Moment hierarchy for the transverse-field Ising ferromagnet on the ruby lattice with centred hexagons, J = (−1, −1, −1), h = 3

Spins 1/2 with Pauli matrices X, Y, Z sit on the infinite ruby lattice with centred hexagons. Its 2D cell has seven sites (A, B1 to B6), and B5(0,1) is B5 shifted by (0,1) cells. Each cell's 18 bonds form three symmetry classes:
class 1, J₁ = −1: B1–B2, B1–B3, B2–B3, B4–B5, B4–B6, B5–B6 (making triangles)
class 2, J₂ = −1: B1–B4, B1–B5(0,1), B2–B4(1,0), B2–B6(0,1), B3–B5(1,0), B3–B6 (making hexagons)
class 3, J₃ = −1: A–B1, A–B2(−1,0), A–B3(−1,1), A–B4, A–B5(0,1), A–B6(−1,1) (spokes, making six-arm stars)
H = Σ J ZᵢZⱼ − h Σ Xᵢ counts each bond once, with h = 3. Bound the ground-state energy per site, e.

Bounds and proved ranges are rounded outwards (lower ends down, upper ends up). Gaps and percentages come from the printed numbers.

Let z₁, z₂, z₃ be the means of ⟨ZZ⟩ over each class and x(A), x(B) those of ⟨X⟩ over each letter's sites. Then e = −(6/7)z₁ − (6/7)z₂ − (6/7)z₃ − (3/7)x(A) − (18/7)x(B). A site's X term anticommutes with its half of its bonds, of norm 3 at an A site and 2.5 at a B site. Their squares add, so e ≥ −(1/7)√(3² + 3²) − (6/7)√(3² + 2.5²) ≥ −3.9534.

Any state bounds e from above. These repeat a unit along the given cell vectors, perhaps with commuting or disjoint gates on top, so that interval arithmetic can evaluate them on the infinite lattice.
optimized unit | repeated by | e ≤
seven unentangled spins | (1,0) (0,1) | −3.4487
seven spins with 18 commuting gates exp(−iθSᶻSᶻ), one a bond, in local axes | (1,0) (0,1) | −3.4679
two 14-site clusters | (2,0) (0,2) | −3.4627
two 14-site clusters joined by four 4-site and four 3-site gates | (2,0) (0,2) | −3.4698

The matrix ⟨P†Q⟩ over any list of operators is positive semidefinite in every state. A ground state averaged over symmetries keeps its energy, so entries can be equated under translations and 12 point operations, and many vanish or coincide by spin symmetries and time reversal. Optimizing over the remaining entries, or moments, is a semidefinite program, whose dual certificate is verified in interval arithmetic. Lists are centred on A and B1, with 1 included, and reach is the sum of an operator's sites' distances from the centre, in bonds. For example, with A, B1, B4, B2(−1,0) as sites 0 to 3, the matrix's real part includes
P \ Q | Z₀ | Z₁ | Z₂ | Z₃ | iY₀
Z₀ | 1 | z₃ | z₃ | z₃ | x(A)
Z₁ | z₃ | 1 | z₂ | ⟨Z₁Z₃⟩ | 0
Z₂ | z₃ | z₂ | 1 | z₂ | 0
Z₃ | z₃ | ⟨Z₁Z₃⟩ | z₂ | 1 | 0
iY₀ | x(A) | 0 | 0 | 0 | 1

rung | operators added (how many at each centre) | moments | e ≥ | relative gap to −3.4698 | uncertified z₁, z₂, z₃, x(A), x(B) | seconds
1 | X, Y, Z to reach 1 (21+18); H's own bond strings to reach 1 (6+5) | 38 | −3.5939 | 3.6% | 0.61, 0.62, 0.63, 0.63, 0.67 | <0.1
2 | X, Y, Z to reach 3 (111+102); H's own bond strings to reach 6 (78+71) | 513 | −3.5213 | 1.5% | 0.62, 0.62, 0.65, 0.59, 0.64 | 0.6
3 | other Pauli strings on bonds to reach 2 (96+64) | 1290 | −3.4877 | 0.52% | 0.61, 0.61, 0.64, 0.59, 0.64 | 2
4 | X, Y, Z to reach 6 (363+354); other Pauli strings on bonds to reach 4 (288+256) | 4430 | −3.4785 | 0.25% | 0.61, 0.61, 0.64, 0.57, 0.63 | 47

Starting from rung 3's −3.4877, each group of operators is either dropped or extended by one shell, and the extensions' gains were used to choose rung 4:
operators | e ≥ if dropped | next reach (how many) | moments | e ≥ if extended
X, Y, Z | −3.5308 | 4 (165+171) | 1675 | −3.4853
H's own bond strings | −3.4882 | 7 (114+104) | 1548 | −3.4874
other Pauli strings on bonds | −3.5213 | 3 (192+184) | 2265 | −3.4822
Dropping X, Y, Z costs most, 0.0431 or 241% of that rung's gap. Of the extensions that were run, that of other Pauli strings on bonds gains most, 0.0055 or 31% of that rung's gap.

Rung 4 raises the −3.9534 found by hand to −3.4785, with a separate certificate that isn't printed. So −3.4785 ≤ e ≤ −3.4698, which is 0.0211 to 0.0298 below the unentangled state's −3.4487. Quantum Monte Carlo on 1008 sites at temperature 1/10 gives an uncertified −3.4710 ± 0.0007. Minimizing and maximizing a mean under rung 3 and e ≤ −3.4698 bounds it too.
symmetry-averaged mean | rung 4, uncertified | best trial state | proved range
z₁ | 0.612 | 0.621 | 0.486 to 0.717
z₂ | 0.613 | 0.622 | 0.488 to 0.716
z₃ | 0.645 | 0.654 | not run
x(A) | 0.575 | 0.562 | not run
x(B) | 0.634 | 0.623 | 0.544 to 0.732
ZZ on A–B2 (2 steps) | 0.618 | not run | 0.452 to 0.740
ZZ on A–A(1,0) (3 steps) | 0.649 | not run | 0.390 to 0.835
ZZ on A–B1(0,1) (3 steps) | 0.612 | not run | 0.432 to 0.738
ZZ on A–B2(0,1) (4 steps) | 0.609 | not run | not run
ZZ on A–B1(1,0) (4 steps) | 0.609 | not run | not run

At other values of h, rung 3 and a state with commuting gates, its repeating unit and angles chosen afresh for each row, give these bounds, beside some of the rung's uncertified means:
h | e ≥ | e ≤ | relative gap | x(A) | x(B) | ZZ on A–B2
0 | −2.5715 | −2.5714 | 0.0039% | 0.00 | 0.00 | 1.00
1 | −2.6696 | −2.6692 | 0.015% | 0.17 | 0.20 | 0.96
2 | −2.9702 | −2.9653 | 0.17% | 0.36 | 0.41 | 0.85
4 | −4.2349 | −4.1965 | 0.92% | 0.83 | 0.86 | 0.24
5 | −5.1577 | −5.1427 | 0.29% | 0.95 | 0.96 | 0.05
7 | −7.1037 | −7.0997 | 0.056% | 0.98 | 0.98 | 0.01